Cutting a 12-site piece of the triangular lattice into fragments: lower bounds in the attractive Hubbard model

The sites, with one orbital each, lie on a triangular grid:

   1
 2   3       4   5
   6   7   8   9
    10  11
      12

The 20 nearest-neighbour bonds are 1–2–3, 4–5, 6–7–8–9, 10–11–12, 1–3, 2–6, 3–6, 3–7, 4–8, 4–9, 5–9, 6–10, 7–10, 7–11, 8–11 and 10–12. The Hamiltonian is H = −Σ tᵢⱼhᵢⱼ + U Σ nᵢ↑nᵢ↓, where hᵢⱼ = Σσ (c†ᵢσ cⱼσ + h.c.) hops along a bond. The hopping tᵢⱼ is 1.5 on 3–6, and 1 on the other bonds, with U = −4.

We bound E₀, the lowest energy of this finite lattice model with 12 electrons, using interacting pieces of at most six sites.

Bounds are rounded outwards (lower ones down, upper ones up, after a tiny safety margin that can shift even round values). Gaps and percentages come from the printed numbers.

From above, the best determinant found gives −32.084 and a Lanczos vector of spin 0 over 853,776 determinants gives E₀ ≤ −33.683, with a hopping energy of −15.1. For a lower bound, put xᵢ = nᵢ − 1 and qᵢ = xᵢ²/2. Since Σxᵢ = 0, the on-site terms equal −4Σqᵢ, and any multiple μΣxᵢ can be subtracted. If H is cut into pieces, E₀ is at least the sum of their lowest eigenvalues, each taken over all electron numbers N and spins S (Anderson's bound).

Start with the bonds. Each term is shared equally among those of the 20 pieces that contain it. Here μ = 0. Like pieces share a row.

piece | how many | N, S | energy ≥
−h₁₂ − 2q₁ − (4/3)q₂ | 3 | 2, 0 | −3.0001
−h₁₃ − 2q₁ − q₃ | 3 | 2, 0 | −2.8861
−h₂₃ − (4/3)q₂ − q₃ | 4 | 2, 0 | −2.6667
−(3/2)h₃₆ − (q₃ + q₆) | 1 | 2, 0 | −3.5414
−h₃₇ − q₃ − 0.8q₇ | 5 | 2, 0 | −2.5001
−h₄₉ − (4/3)(q₄ + q₉) | 1 | 2, 0 | −2.7749
−h₆,₁₀ − (q₆ + q₁₀) | 3 | 2, 0 | −2.5616

So E₀ ≥ −3×3.0001 − 3×2.8861 − 4×2.6667 − 3.5414 − 5×2.5001 − 2.7749 − 3×2.5616 = −54.8270. The pieces' ground states disagree: ⟨q₃⟩ is 0.291 in {3, 6} but 0.338 in {1, 3} (the symmetry-averaged trial state has 0.361). Moving a little of a term to the piece where it contributes the higher energy raises the sum.

The next table tunes the shares, then adds a free-electron piece that spans the whole graph (its minimum is −Σ|one-electron levels|), and then lets overlapping pieces trade terms Sᵢ·Sⱼ, xᵢxⱼ and longer hops that cancel in the sum. Each entry has its own tuned μ. A piece that lies inside a larger one is dropped.

pieces | how many | sites in each | equal | tuned | free piece | trades | gap/hopping energy | seconds
bonds | 20 | 2 | −54.83 | −54.73 | −40.19 | −40.19 | 43% | 3.5
stars (a site and its neighbours) | 7 | 4–6 | −36.57 | −35.06 | −35.06 | −34.78 | 7.3% | 9.6
connected triples | 34 | 3 | −44.31 | −39.29 | −37.62 | −37.55 | 26% | 11
triangles | 9 | 3 | −40.19 | −39.41 | −37.62 | −37.61 | 26% | 1.7
connected sets of four | 60 | 4 | −43.71 | −36.15 | −36.07 | −35.85 | 14% | 140
fused triangles (joined in pairs where they share a bond) | 7 | 4 | −37.89 | −36.31 | −36.14 | −36.02 | 15% | 2.6

For the stars, the three steps remove 52%, 0% and 10% of the equal shares' gap.

Here is a whole certificate on the stars, with the shares from the column “tuned” rounded. Here μ = 0.45. A piece's slack is its mean in the trial state less its bound.

piece | copies | N, S | energy ≥ | slack
−(h₁₂ + h₁₃) − 0.85h₂₃ − 0.7h₂₆ − 0.75h₃₆ − 0.35h₃₇ − 0.2h₆₇ − 4q₁ − 3.45q₂ − 3.15q₃ − 0.95q₆ + 0.15q₇ − 0.45(x₁ + x₂ + x₃) − 0.1x₆ | 1 | 6, 0 | −8.290 | 0.161
−0.15h₂₃ − 0.3(h₂₆ + h₆,₁₀) − 0.45h₃₆ − 0.2h₃₇ − 0.25h₆₇ − 0.05h₇,₁₀ − 0.55q₂ − 0.75q₃ − 1.85q₆ − 0.05q₇ + 0.05q₁₀ − 0.05(x₃ + x₇) − 0.15x₆ + 0.05x₁₀ | 1 | 4, 0 | −2.586 | 0.164
−0.3(h₃₆ + h₁₀,₁₁) − 0.45h₃₇ − 0.5(h₆₇ + h₆,₁₀) − 0.4h₇₈ − 0.55(h₇,₁₀ + h₇,₁₁) − 0.25h₈,₁₁ − 0.1q₃ − 1.3q₆ − 3.7q₇ − 0.3q₈ − 1.45q₁₀ − 1.1q₁₁ + 0.05x₃ − 0.2x₆ − 0.4x₇ − 0.15x₈ − 0.05(x₁₀ + x₁₁) | 1 | 6, 0 | −5.902 | 0.409
−(h₄₅ + h₅₉) − 0.45(h₄₈ + h₈₉) − 0.9h₄₉ − 3.55(q₄ + q₉) − 4q₅ + 0.55q₈ − 0.45(x₄ + x₅ + x₉) − 0.05x₈ | 1 | 4, 0 | −7.302 | 0.123
−0.55(h₄₈ + h₇₈ + h₈₉ + h₈,₁₁) − 0.1h₄₉ − 0.45(q₄ + q₉) − 4.35q₈ − 0.2x₈ | 1 | tie, 4 to 6 electrons | −4.002 | 0.317
−0.05h₆₇ − 0.2(h₆,₁₀ + h₇,₁₀) − 0.15h₇,₁₁ − 0.35h₁₀,₁₁ − 0.55h₁₀,₁₂ − 0.4h₁₁,₁₂ + 0.1q₆ − 0.1q₇ − 1.85q₁₀ − 0.7q₁₁ − 1.9q₁₂ − 0.25x₁₀ − 0.15x₁₁ − 0.2x₁₂ | 1 | 4, 0 | −3.263 | 0.135
−0.05h₇₈ − 0.2(h₇,₁₀ + h₈,₁₁) − 0.3h₇,₁₁ − 0.35h₁₀,₁₁ − 0.45h₁₀,₁₂ − 0.6h₁₁,₁₂ − 0.3q₇ + 0.1q₈ − 0.75q₁₀ − 2.2q₁₁ − 2.1q₁₂ − 0.05x₈ − 0.2x₁₀ − 0.25(x₁₁ + x₁₂) | 1 | 6, 0 | −3.796 | 0.147

So E₀ ≥ −8.290 − 2.586 − 5.902 − 7.302 − 4.002 − 3.263 − 3.796 = −35.141. The slacks add up to 1.456, which is this certificate's gap up to rounding, and 28% of that lies in the piece on {3, 6, 7, 8, 10, 11}. The best entry in the table of all the cuts gives −34.78 ≤ E₀ ≤ −33.683.